A screened interlayer exciton

For layers 0.5 apart with screening length r₀ = 10, the attraction is modelled as v = ∫₀^∞ e^(−t) dt/√(r² + 0.25 + 100t²). In excitonic units the relative motion in the continuum plane has H = −½∇² + V, with V = −v. Enclose E, the lowest level with angular momentum m = 3.

Bounds are rounded outwards (lower ones down, upper ones up), and coefficients so as to lower each tangent and raise the parabola. Gaps and percentages come from the printed numbers.

On radial functions, with measure r dr, H = −½(d²/dr² + (1/r)d/dr) + 4.5/r² + V. Near 0, v ≈ 0.3159, and far out v ≈ 1/r − (801/8)/r³. Since V ≥ −1/r, the Coulomb level with no nodes, n = 7/2, gives E ≥ −1²/(2·3.5²) = −2/49. V is convex in 1/r, so it lies above its tangent at r = 17, −0.00966 − 0.6918/r. Hence E ≥ −0.00966 − 0.6918²/(2·3.5²) ≥ −0.0292. V is concave in r², so it lies below the parabola −0.06 + 0.0000404r² that touches at r = 21. Its frequency is ω = √0.0000808, so E ≤ −0.06 + 4ω ≤ −0.024.

The positive function ψ = r³ (r + 6.2)^(0.992) exp(−0.236r) has
  Hψ/ψ = V − 0.027848 + 0.266/r + 0.794112/(r + 6.2) + 0.003968/(r + 6.2)².
Interval arithmetic shows that this exceeds −0.0284 everywhere, so by Barta's theorem E does too.
Some values, each from the unrounded v:
r | r·v | V | tangent | parabola | Hψ/ψ
0.6 | 0.164 | −0.274 | −1.16 | −0.0600 | 0.259
2 | 0.374 | −0.187 | −0.356 | −0.0598 | 0.0149
5 | 0.591 | −0.118 | −0.148 | −0.0590 | −0.0218
10 | 0.754 | −0.0754 | −0.0788 | −0.0560 | −0.0276
20 | 0.881 | −0.0440 | −0.0443 | −0.0438 | −0.0283
30 | 0.930 | −0.0310 | −0.0327 | −0.0236 | −0.0281
50 | 0.968 | −0.0194 | −0.0235 | 0.0410 | −0.0278
100 | 0.991 | −0.00991 | −0.0166 | 0.344 | −0.0276

Temple's E ≥ ⟨H⟩ − variance/(ρ − ⟨H⟩) needs a floor ρ under all but one level of m = 3. The tangent at r = 26, with n = 9/2, gives −0.00443 − 0.8001²/(2·4.5²) ≥ −0.02024. That is used as ρ. The trial φ = r³ (1 + 0.24r)exp(−0.24r) has Hφ = r³ (0.2304 − 0.006912r)exp(−0.24r) + Vφ, so ⟨H⟩ ≈ 0.01920 − 0.04733 = −0.02813, the first term being kinetic, with variance 8.11e-9. Subtracting 8.11e-9/0.00789 gives E ≥ −0.02814.

Lehmann's and Ritz's bounds from r³ (1 + αr)exp(−αr), with a geometric sequence of α chosen afresh in each row. The moments (uncertified) are Ritz's, and the variance is that of the mixture with the highest Temple bound. Gaps are relative to the binding at the best upper bound.
functions | first α | ratio | ⟨r⟩ | ⟨v⟩ | variance | lower | upper | gap/binding | seconds, given the α
1 | 0.24 | – | 20.1 | 0.0473 | 8.1e-9 | −0.0281317 | −0.0281306 | 3.9e-5 | 0.004
2 | 0.24 | 3 | 20.1 | 0.0473 | 4.6e-9 | −0.02813125 | −0.02813067 | 2.1e-5 | 0.007
3 | 0.24 | 1.5 | 20.1 | 0.0472 | 7.3e-10 | −0.028131015 | −0.028130949 | 2.3e-6 | 0.009
5 | 0.2 | 1.2 | 20.1 | 0.0472 | 3.3e-10 | −0.028131021 | −0.028130982 | 1.4e-6 | 0.01
8 | 0.2 | 1.2 | 20.1 | 0.0472 | 1.1e-12 | −0.02813098414 | −0.02813098399 | 5.3e-9 | 0.01

So −0.02813098414 ≤ E ≤ −0.02813098399. Half of the variance comes from r < 10 with one function, and from r < 3.2 with 8. Relative to the binding energy, the earlier lower bounds fall short of the best upper one by 45% (Coulomb), 3.8% (tangent) and 0.96% (Barta).

Varying r₀:
r₀ | tangent | parabola | lower | upper
3.5 | −0.03693 | −0.0291 | −0.036037 | −0.036036
7 | −0.03228 | −0.0261 | −0.031215 | −0.031214
10 | −0.0292 | −0.024 | −0.028131 | −0.028130
14 | −0.02602 | −0.02183 | −0.025029 | −0.025028
28 | −0.01941 | −0.01675 | −0.018648 | −0.018647